Raising a lower bound a few operators at a time: one C–N σ bond and two lone pairs of N-methylformamide with its C1–N–C3–O dihedral at 60°

N-methylformamide (C₂H₅NO, SMILES CNC=O, with its heavy atoms numbered from the left), turned about its N–C3 bond so that the dihedral C1–N–C3–O is 60° (from 180°). Bond lengths in Å: N–C3 1.34. We keep 6 electrons in 4 delocalized RHF/6-31G* orbitals, named by their main parts, and freeze the other 26. Filled in the mean field: 1 = σ(N–C3), 2 = p(O) + p(N), 3 = p(O) − p(N). Empty: 4 = σ*(N–C3).

Let a_p and b_p remove an up and a down electron from orbital p, and E_pq = a_p†a_q + b_p†b_q. Then H = Σ h_pq E_pq + ½ Σ (pq|rs) (E_pq E_rs − δ_qr E_ps) is defined by these rounded integrals, with h_pq = h_qp and (pq|rs) = (qp|rs) = (rs|pq). Any others are set to zero. That can drop small repulsion integrals, apart from their mean field, which we add to h. With that and the rounding, this H is only a model of the active space. Energies are in millihartree.
h11 = −3482, h22 = −2430, h33 = −2566, h44 = −2181, h12 = −104, h13 = −89, h14 = −153, h23 = 134, h24 = −94, h34 = −32
(11|11) = 787, (11|22) = 388, (11|33) = 508, (11|44) = 702, (22|22) = 550, (22|33) = 401, (22|44) = 398, (33|33) = 509, (33|44) = 488, (44|44) = 688
(12|12) = 42, (13|13) = 47, (14|14) = 157, (23|23) = 148, (24|24) = 29, (34|34) = 27
(11|12) = 73, (11|13) = 42, (11|14) = 34, (11|23) = −95, (11|24) = 49, (11|34) = 21, (22|12) = −35, (22|13) = −18, (22|14) = 2, (22|23) = 115, (22|24) = −37, (22|34) = −30, (33|12) = 25, (33|13) = 26, (33|14) = 83, (33|23) = −72, (33|24) = 20, (33|34) = 12, (44|12) = 53, (44|13) = 30, (44|14) = 11, (44|23) = −71, (44|24) = 41, (44|34) = 17
(12|13) = −13, (12|14) = 27, (12|23) = −56, (12|24) = 25, (12|34) = −2, (13|14) = 13, (13|23) = −16, (13|34) = 26, (14|23) = −56, (14|24) = 25, (14|34) = 12, (23|24) = −51, (23|34) = −21

E₀ is the lowest energy of this finite-basis H for N↑ = 3 up and N↓ = 3 down electrons. Write u_p = a_p†a_p and d_p = b_p†b_p for the occupations. ⟨H⟩ is linear in the moments, the expectation values of normal-ordered products, which make up the reduced density matrices (RDMs). As H is real, we can take the state to be real, so that a product and its adjoint have the same moment. We also average every state over exchanging up and down, so that ⟨d1⟩ = ⟨u1⟩ and so on. Minimizing ⟨H⟩ over all values of the moments that meet a chosen set of necessary conditions is a semidefinite program, and gives a lower bound (the variational 2-RDM method, or bootstrap).

The N-representability conditions that we impose are:
- Sum rules: ⟨(N↑ − 3)X⟩ = ⟨(N↓ − 3)X⟩ = 0, where X is 1, a_p†a_q or b_p†b_q.
- Products of occupations have the moments of some probability distribution over determinants. Any other moment has the box bounds ±0.5.
- The square O†O has ⟨O†O⟩ ≥ 0 for every real combination O of the operators in a chosen basis, so that their moment matrix ⟨A†B⟩ is positive semidefinite. It has a block for each way of changing N↑ and N↓, up to exchanging them: a†a (with b†b and 1), a†b, aa, ba, a†a†, a†b†, a and a†. Complete blocks give the P (pair), Q (hole pair) and G (particle–hole) conditions. With only two holes, Q alone would already be exact.

This H is small enough to diagonalize, so we do that first. To make a trial state, we take the main kets of the exact lowest state, and optimize and round their amplitudes. This trial state, which we don't normalize, gives an upper bound. In its kets, pq creates the singlet pair a_p†b_q† + a_q†b_p†, and pp creates a_p†b_p†.
ψ = 500|11 22 33⟩ − 31|22 33 44⟩ − 7|11 22 44⟩ − 6|11 33 44⟩ + 6|12 33 44⟩ + 3|13 22 44⟩
Its energy is U ≈ −10407.134, and its correlation energy, counted from its first ket, is 11.1. The orbitals hold 1.99, 2.00, 2.00 and 0.01 electrons. By the gap we mean U minus the lower bound, and by a gain or loss a rise or fall of the lower bound. We also solve with complete blocks beforehand, and use that bound and E₀ to judge our progress and decide when to stop.

We start with an empty basis. The bound is then −14964.

At each step we look for single operators or small groups that would rule out the current minimizer, and shortlist them, mainly by cheap estimates that use ψ. We try each candidate by solving again, and keep the one that raises the bound most per operator. Those that we show or work through are picked afterwards: the winner, and a sample that favours large gains and violations. Choices are made before rounding, and ties or very near ties are broken arbitrarily. Gains, losses and computed bounds follow from the rounded gaps, so a very small gain or loss shows as zero. Moments, matrix entries, weights and other diagnostics are each rounded from unrounded values, so they can disagree in the last digits, or show as zero when small. Numbers are computed in floating point unless they are called proved. Proved bounds are rounded outwards, and the windows between them come from the printed numbers, as do percentages. By the minimizer we mean the optimal moments, taken near their analytic centre if they aren't unique.

The dual solution is a certificate: it writes ⟨H⟩ as the bound plus nonnegative terms, such as weighted squares. A term's slack is its value in ψ, so the slacks add up to the gap and show where the bound, or ψ, falls short. In a tight certificate, an operator's square can therefore have a large weight only if the operator nearly annihilates ψ. A certificate's split into squares isn't unique, so squares that we quote in different places can come from different splits.

Step 1. The gap is 4557. We try 22 candidates, and show 11.
Terms with most slack, taking at most one from each block: 449(0.5 + ⟨d2a2†a3⟩) has 225; 391(0.5 − ⟨d1a2†a3⟩) has 195.
(a) The minimizer has ⟨a1†a3†a4a2⟩ = −0.5 (0.00 in ψ; coefficient 216 in ⟨H⟩, counting every term with this moment), ⟨a1†b4†b1a4⟩ = −0.5 (0.00 in ψ; coefficient 314 in ⟨H⟩), ⟨a1†b3†b2a4⟩ = 0.5 (0.00 in ψ; coefficient −224 in ⟨H⟩), ⟨u3⟩ = 1, ⟨u4⟩ = 0, ⟨u1u4⟩ = 0 and ⟨u2u3⟩ = 1. For O = a1†a4 − a2†a3 + b1†b4,
⟨O†O⟩ = 2[⟨u4⟩ − ⟨u1u4⟩] + [⟨u3⟩ − ⟨u2u3⟩] + 2⟨a1†a3†a4a2⟩ + 2⟨a1†b4†b1a4⟩ − 2⟨a1†b3†b2a4⟩ = 0.00 + 0.00 − 1.00 − 1.00 − 1.00 = −3.00, against 0.01 in ψ.
Adding a1†a4, a2†a3 and b1†b4 would constrain ⟨a1†b4†b1a4⟩, ⟨a1†b3†b2a4⟩ and ⟨a1†a3†a4a2⟩, whose box-bound terms have slack 157 + 112 + 108 = 377. They gain 377.
(b) The minimizer has ⟨d2a2†a3⟩ = −0.5 (0.00 in ψ; coefficient 460 in ⟨H⟩), ⟨a2†a3⟩ = 0.33 (0.00 in ψ; coefficient 536 in ⟨H⟩), ⟨u2⟩ = 1, ⟨u2d2⟩ = 1 and ⟨u2d3⟩ = 1. For O = a2†b2 − a2†b3,
⟨O†O⟩ = [⟨u2⟩ − ⟨u2d2⟩] + [⟨u3⟩ − ⟨u2d3⟩] − 2[⟨a2†a3⟩ − ⟨d2a2†a3⟩] = 0.00 + 0.00 − 1.66 = −1.66, against less than 0.01 in ψ.
Adding a2†b2 and a2†b3 would constrain ⟨d2a2†a3⟩, whose box-bound term has slack 225. They gain 597.
(c) The minimizer has ⟨d2a1†a2⟩ = 0.5 (0.00 in ψ; coefficient −140 in ⟨H⟩) and ⟨d2a1†a3⟩ = 0.5 (0.00 in ψ; coefficient −72 in ⟨H⟩). For A = a1†b2†, B = a2†b2† and C = a3†b2†,
⟨A†A⟩ = 1 − ⟨u1⟩ − ⟨u2⟩ + ⟨u1d2⟩ = 0
⟨A†B⟩ = −⟨a1†a2⟩ + ⟨d2a1†a2⟩ = 0.83, ⟨B†B⟩ = 1 − 2⟨u2⟩ + ⟨u2d2⟩ = 0
⟨A†C⟩ = −⟨a1†a3⟩ + ⟨d2a1†a3⟩ = 0.83, ⟨B†C⟩ = −⟨a2†a3⟩ + ⟨d2a2†a3⟩ = −0.83, ⟨C†C⟩ = 1 − ⟨u2⟩ − ⟨u3⟩ + ⟨u2d3⟩ = 0
So O = A − B − C has ⟨O†O⟩ = −5.0, against 0 in ψ.
Adding a1†b2†, a2†b2† and a3†b2† would constrain ⟨d2a2†a3⟩, ⟨d2a1†a2⟩ and ⟨d2a1†a3⟩, whose box-bound terms have slack 225 + 102 + 71 = 398. They gain 915.
Gains from other candidates: a1†b1 and a4†b4 → 157; a2†b1 and a3†b1 → 195; a2†b2 and a3†b2 → 225; b4a1 and b1a4 → 157; a1†b4† and a4†b1† → 157; a2†b1†, a2†b2† and a2†b3† → 915; a2†b2† and a2†b3† → 597; a2†b3† and a2†b4† → 121.
We keep a1†b2†, a2†b2† and a3†b2†. Since a1†b2† puts an electron into the nearly full p(O) + p(N), it nearly annihilates ψ, and its square averages to only 0.0001 there. The new certificate has a1†b2† in the square of a1†b2† − 0.07 a2†b2† − 0.05 a3†b2†, with weight 2121.

In tables, O combines the new operators, and perhaps some already in the basis, so that its square has a negative average at the minimizer.

Step 2. The gap is 3642. We try 22 candidates, and show 7.
The off-diagonal moments that lower the minimizer's energy most, relative to ψ, are ⟨d1a2†a3⟩ = 0.5 (0.00 in ψ; coefficient −380 in ⟨H⟩), ⟨d3a1†a4⟩ = −0.5 (0.00 in ψ; coefficient 332 in ⟨H⟩), ⟨u1a2†a3⟩ = 0.5 (0.00 in ψ; coefficient −328 in ⟨H⟩) and ⟨a1†b4†b1a4⟩ = −0.5 (0.00 in ψ; coefficient 314 in ⟨H⟩).
The minimizer has ⟨a1†a2†a4a3⟩ = −0.5 (0.00 in ψ; coefficient 224 in ⟨H⟩), ⟨a1†b4†b1a4⟩ = −0.5 (0.00 in ψ; coefficient 314 in ⟨H⟩), ⟨a1†b2†b3a4⟩ = 0.5 (0.00 in ψ; coefficient −224 in ⟨H⟩), ⟨u2⟩ = 1, ⟨u4⟩ = 0, ⟨u1u4⟩ = 0 and ⟨u2u3⟩ = 1. For O = a1†a4 + b1†b4 − b3†b2,
⟨O†O⟩ = 2[⟨u4⟩ − ⟨u1u4⟩] + [⟨u2⟩ − ⟨u2u3⟩] + 2⟨a1†b4†b1a4⟩ − 2⟨a1†b2†b3a4⟩ + 2⟨a1†a2†a4a3⟩ = 0.00 + 0.00 − 1.00 − 1.00 − 1.00 = −3.00, against 0.01 in ψ.
Adding a1†a4, b1†b4 and b3†b2 would constrain ⟨a1†b4†b1a4⟩, ⟨a1†a2†a4a3⟩ and ⟨a1†b2†b3a4⟩, whose box-bound terms have slack 157 + 112 + 112 = 381. They gain 381.
Other candidates:
add | O | ⟨O†O⟩ | in ψ | gain
a2†b2, a2†b4, a3†b1 | a2†b2 + a2†b4 + 0.8 a3†b1 | −3.3 | <0.01 | 393
a1†b1† | a1†b1† + a2†b2† | −1.0 | 0.01 | 101
a1†b3†, a3†b1†, a4†b3† | a3†b1† − a3†b2† + 0.9 a1†b3† + 0.9 a4†b3† | −5.9 | <0.01 | 748
a2†b3† | a1†b2† − a2†b3† | −1.0 | <0.01 | 260
a2†b4† | a2†b2† − a2†b4† | −1.7 | <0.01 | 321
a4†b2† | a2†b2† − a4†b2† | −1.7 | <0.01 | 354
We keep a4†b2†, which puts a pair into p(O) + p(N) and σ*(N–C3). Since a4†b2† puts an electron into the nearly full p(O) + p(N), it nearly annihilates ψ, and its square averages to about 0 there. The new certificate has a4†b2† in the square of a4†b2† − 0.17 a2†b2† − 0.1 a3†b2† − 0.07 a1†b2†, with weight 918.

Step 3. The gap is 3288. We try 22 candidates, and show 8.
The minimizer has ⟨a2†b2†b4a3⟩ = 0.5 (0.00 in ψ; coefficient −204 in ⟨H⟩), ⟨u2⟩ = 1, ⟨u3⟩ = 1, ⟨u4⟩ = 0, ⟨u2d2⟩ = 1 and ⟨u3d4⟩ = 0. For O = a2†b2† − a3†b4†,
⟨O†O⟩ = [1 − 2⟨u2⟩ + ⟨u2d2⟩] + [1 − ⟨u3⟩ − ⟨u4⟩ + ⟨u3d4⟩] − 2⟨a2†b2†b4a3⟩ = 0.00 + 0.00 − 1.00 = −1.00, against less than 0.01 in ψ.
Adding a3†b4† would constrain ⟨a2†b2†b4a3⟩ and ⟨d3a2†a4⟩, whose box-bound terms have slack 102 + 42 = 144. It gains 144.
Other candidates:
add | O | ⟨O†O⟩ | in ψ | gain
a1†a4, b1†b4 | a1†a4 + b1†b4 | −1.0 | 0.01 | 157
a2†a1, a2†a4, b2†b3 | a2†a1 + a2†a4 − b2†b3 | −3.0 | <0.01 | 325
a1†b1, a4†b4 | a1†b1 − a4†b4 | −1.0 | <0.01 | 157
a2†b1† | a1†b2† + a2†b1† | −1.0 | <0.01 | 204
a2†b3† | a1†b2† − a2†b3† | −1.0 | <0.01 | 362
a3†b1† | a3†b1† − a3†b2† | −1.5 | <0.01 | 221
a4†b1† | a1†b2† + a4†b1† | −1.0 | <0.01 | 131
We keep a2†b3†, which puts a pair into p(O) + p(N) and p(O) − p(N). The new certificate has a2†b3† in the square of a2†b3† + 0.16 a2†b2† + 0.12 a3†b2† − 0.09 a1†b2† + …, with weight 1261, and its cross terms with a2†b3† supply all of the coefficient 296 of ⟨a2†b3†b2a3⟩ in ⟨H⟩.

Step 4. The gap is 2926. We try 22 candidates, and show 8.
Terms with most slack: 314(0.5 + ⟨a1†b4†b1a4⟩) has 157; 296(0.5 + ⟨a2†b2†b3a3⟩) has 148.
The minimizer has ⟨a1†b2†b3a4⟩ = 0.5 (0.00 in ψ; coefficient −224 in ⟨H⟩), ⟨u1⟩ = 1, ⟨u2⟩ = 1, ⟨u3⟩ = 1, ⟨u4⟩ = 0, ⟨u1d2⟩ = 1 and ⟨u3d4⟩ = 0. For O = a1†b2† − a4†b3†,
⟨O†O⟩ = [1 − ⟨u1⟩ − ⟨u2⟩ + ⟨u1d2⟩] + [1 − ⟨u3⟩ − ⟨u4⟩ + ⟨u3d4⟩] − 2⟨a1†b2†b3a4⟩ = 0.00 + 0.00 − 1.00 = −1.00, against less than 0.01 in ψ.
Adding a4†b3† would constrain ⟨a1†b2†b3a4⟩, ⟨a2†b2†b4a3⟩, ⟨a2†b3†b4a3⟩, ⟨d3a2†a4⟩ and ⟨a2†a3⟩, whose box-bound terms have slack 112 + 102 + 42 + 42 + 21 = 319. It gains 300.
Other candidates:
add | O | ⟨O†O⟩ | in ψ | gain
a1†a4, a3†a2, b1†b4 | a1†a4 − a3†a2 + b1†b4 | −3.0 | 0.01 | 381
a1†b1, a4†b4 | a1†b1 − a4†b4 | −1.0 | <0.01 | 157
a1†b3† | a1†b3† − a2†b3† | −1.5 | <0.01 | 335
a1†b3†, a3†b1†, a4†b3† | a1†b3† − a2†b3† + 0.9 a3†b1† + 0.9 a4†b3† | −5.9 | <0.01 | 862
a1†b4† | a1†b2† + a1†b4† | −1.0 | <0.01 | 120
a3†b1† | a3†b1† − a3†b2† | −1.5 | <0.01 | 253
a4†b1† | a1†b2† + a4†b1† | −1.0 | <0.01 | 131
We keep a1†b3†, which puts a pair into σ(N–C3) and p(O) − p(N). The new certificate has a1†b3† in the square of a1†b3† − 0.06 a2†b2† − 0.06 a4†b2† − 0.03 a2†b3† + …, with weight 2006, and its cross terms with a1†b3† supply all of the coefficient −224 of ⟨a1†b3†b2a2⟩ in ⟨H⟩.

Step 5. The gap is 2591. We try 22 candidates, and show 9.
(a) The minimizer has ⟨d1a1†a2⟩ = −0.5 (0.00 in ψ; coefficient 292 in ⟨H⟩), ⟨u1⟩ = 1, ⟨u2⟩ = 1, ⟨u1d1⟩ = 1, ⟨u1d2⟩ = 1 and ⟨a1†a2⟩ = 0. For O = a1†b1† + a1†b2†,
⟨O†O⟩ = [1 − 2⟨u1⟩ + ⟨u1d1⟩] + [1 − ⟨u1⟩ − ⟨u2⟩ + ⟨u1d2⟩] + 2[⟨d1a1†a2⟩ − ⟨a1†a2⟩] = 0.00 + 0.00 − 1.00 = −1.00, against 0.01 in ψ.
Adding a1†b1† would constrain ⟨a1†b1†b4a2⟩, ⟨a1†b1†b2a2⟩, ⟨d1a1†a2⟩, ⟨a1†b1†b3a2⟩ and ⟨d1a1†a3⟩, whose box-bound terms have slack 54 + 42 + 35 + 26 + 24 = 181. It gains 156.
(b) The minimizer has ⟨a1†b2†b3a4⟩ = 0.5 (0.00 in ψ; coefficient −224 in ⟨H⟩), ⟨u3⟩ = 1, ⟨u4⟩ = 0 and ⟨u3d4⟩ = 0. For O = a1†b2† − a4†b3†,
⟨O†O⟩ = [1 − ⟨u1⟩ − ⟨u2⟩ + ⟨u1d2⟩] + [1 − ⟨u3⟩ − ⟨u4⟩ + ⟨u3d4⟩] − 2⟨a1†b2†b3a4⟩ = 0.00 + 0.00 − 1.00 = −1.00, against less than 0.01 in ψ.
Adding a4†b3† would constrain ⟨a1†b2†b3a4⟩, ⟨a2†b2†b4a3⟩, ⟨d3a1†a4⟩, ⟨a2†b3†b4a3⟩ and 2 more, whose box-bound terms have slack 112 + 102 + 98 + 42 + 68 = 422. It gains 398.
(c) The minimizer has ⟨a1†b4†b1a4⟩ = −0.5 (0.00 in ψ; coefficient 314 in ⟨H⟩) and ⟨u4d4⟩ = 0. For O = a1†b1 − a4†b4,
⟨O†O⟩ = [⟨u1⟩ − ⟨u1d1⟩] + [⟨u4⟩ − ⟨u4d4⟩] + 2⟨a1†b4†b1a4⟩ = 0.00 + 0.00 − 1.00 = −1.00, against less than 0.01 in ψ.
Adding a1†b1 and a4†b4 would constrain ⟨a1†b4†b1a4⟩, whose box-bound term has slack 157. They gain 157.
Gains from other candidates: a1†a4, b1†b4 and b3†b2 → 381; b4a1 and b1a4 → 157; a2†b1† → 118; a2†b4† → 83; a3†b1† → 77; a3†b1†, a3†b4† and a4†b3† → 554.
We keep a4†b3†, which puts a pair into p(O) − p(N) and σ*(N–C3).

Step 6. The gap is 2193. We try 22 candidates, and show 11.
(a) The minimizer has ⟨d3a1†a3⟩ = 0.5 (0.00 in ψ; coefficient 104 in ⟨H⟩) and ⟨a1†b2†b3a3⟩ = 0.5 (0.00 in ψ; coefficient −64 in ⟨H⟩). For A = a3†b3†, B = a1†b2† and C = a1†b3†,
⟨A†A⟩ = 1 − 2⟨u3⟩ + ⟨u3d3⟩ = 0
⟨A†B⟩ = ⟨a1†b2†b3a3⟩ = 0.5, ⟨B†B⟩ = 1 − ⟨u1⟩ − ⟨u2⟩ + ⟨u1d2⟩ = 0
⟨A†C⟩ = −⟨a1†a3⟩ + ⟨d3a1†a3⟩ = 0.5, ⟨B†C⟩ = −⟨a2†a3⟩ + ⟨d1a2†a3⟩ = 0, ⟨C†C⟩ = 1 − ⟨u1⟩ − ⟨u3⟩ + ⟨u1d3⟩ = 0
So O = A − 0.7B − 0.7C has ⟨O†O⟩ = −1.4, against less than 0.01 in ψ.
Adding a3†b3† would constrain ⟨a2†b2†b3a3⟩, ⟨a2†b4†b3a3⟩, ⟨a1†b2†b3a3⟩, ⟨a2†a3⟩ and 2 more, whose box-bound terms have slack 148 + 42 + 32 + 22 + 18 = 262. It gains 358.
(b) The minimizer has ⟨a1†b4†b1a4⟩ = −0.5 (0.00 in ψ; coefficient 314 in ⟨H⟩), ⟨u4⟩ = 0 and ⟨u1u4⟩ = 0. For O = a1†a4 + b1†b4,
⟨O†O⟩ = 2[⟨u4⟩ − ⟨u1u4⟩] + 2⟨a1†b4†b1a4⟩ = 0.00 − 1.00 = −1.00, against 0.01 in ψ.
Adding a1†a4 and b1†b4 would constrain ⟨a1†b4†b1a4⟩, whose box-bound term has slack 157. They gain 157.
(c) The minimizer has ⟨a1†b2†b1a3⟩ = 0.5 (0.00 in ψ; coefficient −52 in ⟨H⟩), ⟨u1⟩ = 1, ⟨u2⟩ = 1, ⟨u3⟩ = 1, ⟨u1d2⟩ = 1 and ⟨u1d3⟩ = 1. For O = a1†b2† − a3†b1†,
⟨O†O⟩ = [1 − ⟨u1⟩ − ⟨u2⟩ + ⟨u1d2⟩] + [1 − ⟨u1⟩ − ⟨u3⟩ + ⟨u1d3⟩] − 2⟨a1†b2†b1a3⟩ = 0.00 + 0.00 − 1.00 = −1.00, against less than 0.01 in ψ.
Adding a3†b1† would constrain ⟨a1†b3†b4a3⟩, ⟨a1†b3†b1a3⟩, ⟨a1†b2†b1a3⟩ and ⟨a1†b3†b4a2⟩, whose box-bound terms have slack 52 + 47 + 26 + 4 = 129. It gains 129.
Gains from other candidates: b2†b1, b2†b4 and b3†b4 → 327; a1†b1 and a4†b4 → 157; a2†b3 and a3†b2 → 148; b4a1 and b1a4 → 157; a1†b1† → 182; a1†b1†, a1†b4† and a2†b1† → 552; a2†b1† → 118; a4†b4† → 118.
We keep a3†b3†, which puts a pair into p(O) − p(N).

Step 7. The gap is 1835. We try 22 candidates.
Terms with most slack: 314(0.5 + ⟨a1†b4†b1a4⟩) has 157; 314(0.5 + ⟨a1†b1†b4a4⟩) has 138; 224(0.5 + ⟨a1†a2†a4a3⟩) has 112.
Off the diagonal, the energy is lowered most by ⟨u1a2†a3⟩ = 0.5 (0.00 in ψ; coefficient −328 in ⟨H⟩), ⟨a1†b4†b1a4⟩ = −0.5 (0.00 in ψ; coefficient 314 in ⟨H⟩), ⟨d1a1†a2⟩ = −0.5 (0.00 in ψ; coefficient 292 in ⟨H⟩) and ⟨a1†b1†b4a4⟩ = −0.5 (−0.06 in ψ; coefficient 314 in ⟨H⟩).
As a check, we then solve for each operator not yet in block a†b†, with these gains: a1†b1† → 229; a1†b4† → 204; a2†b1† → 118; a2†b4† → 83; a3†b1† → 129; a3†b4† → 79; a4†b1† → 250; a4†b4† → 152.
The best of these is also the best of our candidates. We keep a4†b1†, which puts a pair into σ(N–C3) and σ*(N–C3). The new certificate has a4†b1† in the square of a4†b1† + 0.04 a1†b2† + 0.04 a3†b3† + 0.04 a2†b2† + …, with weight 1233, and its cross terms with a4†b1† supply all of the coefficient 108 of ⟨a1†b2†b1a4⟩ in ⟨H⟩.

Step 8. The gap is 1585. We try 22 candidates, and show 9.
add | O | ⟨O†O⟩ | in ψ | gain
a1†a4, b1†b4 | a1†a4 + b1†b4 | −1.0 | 0.01 | 157
a1†b1, a4†b4 | a1†b1 − a4†b4 | −1.0 | <0.01 | 157
b4a1, b1a4 | b4a1 + b1a4 | −1.0 | <0.01 | 157
a1†a2†, a2†a4†, a3†a4† | a1†a2† + a2†a4† + a3†a4† | −3.0 | 0 | 294
a1†b1† | a1†b1† + 0.7 a2†b2† − 0.7 a2†b3† | −1.4 | <0.01 | 241
a1†b1†, a1†b4†, a2†b4† | a1†b1† + a4†b1† + 0.8 a1†b4† + 0.8 a2†b4† | −4.2 | <0.01 | 579
a1†b4† | a1†b2† + a1†b4† | −1.0 | <0.01 | 255
a3†b1† | a1†b2† − a3†b1† | −1.0 | <0.01 | 137
a4†b4† | a1†b2† + a1†b3† + a2†b2† + a4†b4† | −2.0 | 0.94 | 198
We keep a1†b4†, which puts a pair into σ(N–C3) and σ*(N–C3).

Step 9. The gap is 1330. We try 22 candidates, and show 8.
Terms with most slack: 314(0.5 + ⟨a1†b1†b4a4⟩) has 138; 224(0.5 + ⟨a1†a2†a4a3⟩) has 112.
(a) The minimizer has ⟨a1†b1†b2a2⟩ = −0.5 (0.00 in ψ; coefficient 84 in ⟨H⟩) and ⟨d1a1†a4⟩ = −0.5 (0.00 in ψ; coefficient 136 in ⟨H⟩). For A = a1†b1†, B = a1†b4† and C = a2†b2†,
⟨A†A⟩ = 1 − 2⟨u1⟩ + ⟨u1d1⟩ = 0
⟨A†B⟩ = −⟨a1†a4⟩ + ⟨d1a1†a4⟩ = −0.5, ⟨B†B⟩ = 1 − ⟨u1⟩ − ⟨u4⟩ + ⟨u1d4⟩ = 0
⟨A†C⟩ = ⟨a1†b1†b2a2⟩ = −0.5, ⟨B†C⟩ = ⟨a1†b4†b2a2⟩ = 0, ⟨C†C⟩ = 1 − 2⟨u2⟩ + ⟨u2d2⟩ = 0
So O = A + 0.7B + 0.7C has ⟨O†O⟩ = −1.4, against less than 0.01 in ψ.
Adding a1†b1† would constrain ⟨a1†b1†b4a2⟩, ⟨a1†b1†b3a3⟩, ⟨a1†b1†b2a2⟩, ⟨a1†b1†b3a2⟩ and 2 more, whose box-bound terms have slack 54 + 47 + 42 + 26 + 48 = 217. It gains 241.
(b) The minimizer has ⟨u2a1†a4⟩ = 0.5 (0.00 in ψ; coefficient −92 in ⟨H⟩) and ⟨a1†a2†a4a3⟩ = −0.5 (0.00 in ψ; coefficient 224 in ⟨H⟩). For A = a1†a2†, B = a2†a4† and C = a3†a4†,
⟨A†A⟩ = 1 − ⟨u1⟩ − ⟨u2⟩ + ⟨u1u2⟩ = 0
⟨A†B⟩ = ⟨a1†a4⟩ − ⟨u2a1†a4⟩ = −0.5, ⟨B†B⟩ = 1 − ⟨u2⟩ − ⟨u4⟩ + ⟨u2u4⟩ = 0
⟨A†C⟩ = ⟨a1†a2†a4a3⟩ = −0.5, ⟨B†C⟩ = −⟨a2†a3⟩ + ⟨u4a2†a3⟩ = −0.5, ⟨C†C⟩ = 1 − ⟨u3⟩ − ⟨u4⟩ + ⟨u3u4⟩ = 0
So O = A + B + C has ⟨O†O⟩ = −3.0, against 0 in ψ.
Adding a1†a2†, a2†a4† and a3†a4† would constrain ⟨a1†a2†a4a3⟩, ⟨u2a1†a4⟩ and ⟨u4a2†a3⟩, whose box-bound terms have slack 112 + 91 + 11 = 214. They gain 294.
(c) The minimizer has ⟨a1†b2†b1a3⟩ = 0.5 (0.00 in ψ; coefficient −52 in ⟨H⟩), ⟨u1⟩ = 1, ⟨u2⟩ = 1, ⟨u3⟩ = 1, ⟨u1d2⟩ = 1 and ⟨u1d3⟩ = 1. For O = a1†b2† − a3†b1†,
⟨O†O⟩ = [1 − ⟨u1⟩ − ⟨u2⟩ + ⟨u1d2⟩] + [1 − ⟨u1⟩ − ⟨u3⟩ + ⟨u1d3⟩] − 2⟨a1†b2†b1a3⟩ = 0.00 + 0.00 − 1.00 = −1.00, against less than 0.01 in ψ.
Adding a3†b1† would constrain ⟨a1†b3†b4a3⟩, ⟨a1†b3†b1a3⟩, ⟨a1†b2†b1a3⟩ and ⟨a1†b3†b4a2⟩, whose box-bound terms have slack 52 + 47 + 26 + 4 = 129. It gains 129.
Gains from other candidates: a2†a1, b2†b1 and b2†b4 → 252; b1†b3, b2†b3 and b2†b4 → 51; a1†a2† and a3†a4† → 112; a1†a3† and a2†a4† → 108; a2†b4† → 83.
We keep a1†b1†, which puts a pair into σ(N–C3).

Step 10. The gap is 1089. We try 22 candidates.
Off the diagonal, the energy is lowered most by ⟨u1a2†a3⟩ = 0.5 (0.00 in ψ; coefficient −328 in ⟨H⟩), ⟨a1†b1†b4a4⟩ = −0.5 (−0.06 in ψ; coefficient 314 in ⟨H⟩) and ⟨u3a1†a4⟩ = −0.5 (0.00 in ψ; coefficient 228 in ⟨H⟩).
As a check, we then solve for each operator not yet in block a†b†, with these gains: a2†b1† → 118; a2†b4† → 83; a3†b1† → 129; a3†b4† → 79; a4†b4† → 276.
The best of these is also the best of our candidates. We keep a4†b4†, which puts a pair into σ*(N–C3). To see why a1†b1† and a4†b4† go together, note that a1†b1†|22 33 44⟩ = a4†b4†|11 22 33⟩. These kets have amplitudes −31 and 500 in ψ, so they cancel in a1†b1† + 0.062 a4†b4†. Its square averages to 0 in ψ, against 0.0038 for a1†b1† alone. The new certificate has a4†b4† in the square of a1†b1† + 0.32 a1†b2† + 0.18 a2†b2† + 0.07 a4†b4† + …, with weight 2227, and its cross terms with a4†b4† supply all of the coefficient 314 of ⟨a1†b1†b4a4⟩ in ⟨H⟩.

Step 11. The gap is 813. We try 22 candidates, and show 6.
Off the diagonal, the energy is lowered most by ⟨u1a2†a3⟩ = 0.50 (0.00 in ψ; coefficient −328 in ⟨H⟩), ⟨u3a1†a4⟩ = −0.5 (0.00 in ψ; coefficient 228 in ⟨H⟩), ⟨a1†a2†a4a3⟩ = −0.5 (0.00 in ψ; coefficient 224 in ⟨H⟩) and ⟨a1†a3†a4a2⟩ = −0.5 (0.00 in ψ; coefficient 216 in ⟨H⟩).
add | O | ⟨O†O⟩ | in ψ | gain
a1†a4, a2†a3 | a1†a4 − a2†a3 | −1.0 | <0.01 | 108
b2†b4, b3†b1, b3†b4 | b2†b4 + b3†b1 − b3†b4 | −3.0 | <0.01 | 294
a1†a2†, a2†a4†, a3†a4† | a1†a2† + a2†a4† + a3†a4† | −3.0 | 0 | 294
a2†b1† | a2†b1† + a4†b2† | −1.0 | <0.01 | 118
a2†b4† | a2†b4† + a4†b2† | −1.0 | 0 | 83
a3†b1† | a3†b1† − a4†b2† | −1.0 | <0.01 | 129
We keep a3†b1†, which puts a pair into σ(N–C3) and p(O) − p(N).

Steps 12 to 17, showing only what we keep:
step | gap | add | O | ⟨O†O⟩ | in ψ | gain
12 | 684 | a1†a2†, a1†a4†, a2†a4†, a3†a4† | a1†a2† − a1†a4† + a2†a4† + a3†a4† | −6.0 | 0 | 398
13 | 286.0 | a1†a3† | a1†a3† − a1†a4† | −1.0 | 0 | 134.0
14 | 152.0 | a2†b1† | a2†b1† + a4†b2† | −1.0 | <0.01 | 92.0
15 | 60.0 | a2†b4† | a2†b4† + a4†b2† | −1.0 | 0 | 29.0
16 | 31.0 | a3†b4† | a3†b4† + a4†b3† | −1.0 | 0 | 27.0
17 | 4.02 | a2†a3† | a1†a4† − a2†a3† | −1.0 | 0 | 4.00

With 22 operators added, the bound is −10407.152 and the gap is 0.018. We stop here, because little is left to gain in this way.

Completing every block, which gives all of P, Q and G, would leave a gap of 0.018. Adding the T1 and T2 conditions as well, ⟨O†O + OO†⟩ ≥ 0 for every cubic O, would leave 0.018.

The sum-of-squares certificate for the conditions that we chose, rounded to rational numbers and verified in exact arithmetic, proves E₀ ≥ −10407.153. These are some of its main squares:
weight | operator | slack
2540 | a1†b1† + 0.06 a4†b4† + … | 0.001
2262 | a2†b2† + 0.11 a2†b3† + 0.11 a3†b2† + 0.07 a3†b3† + … | 0.0002
1999 | a1†b3† + 0.04 a4†b3† − 0.03 a4†b2† + … | 0.0002
1998 | a3†b1† + 0.04 a3†b4† − 0.03 a2†b4† + … | 0.0002

With the trial state, we have proved −10407.153 ≤ E₀ ≤ −10407.134, a window of 0.019, or 0.17% of ψ's correlation energy. Our earlier diagonalization gave E₀ ≈ −10407.1528, so the lower bound is off by 0.0002 and the upper by 0.0188.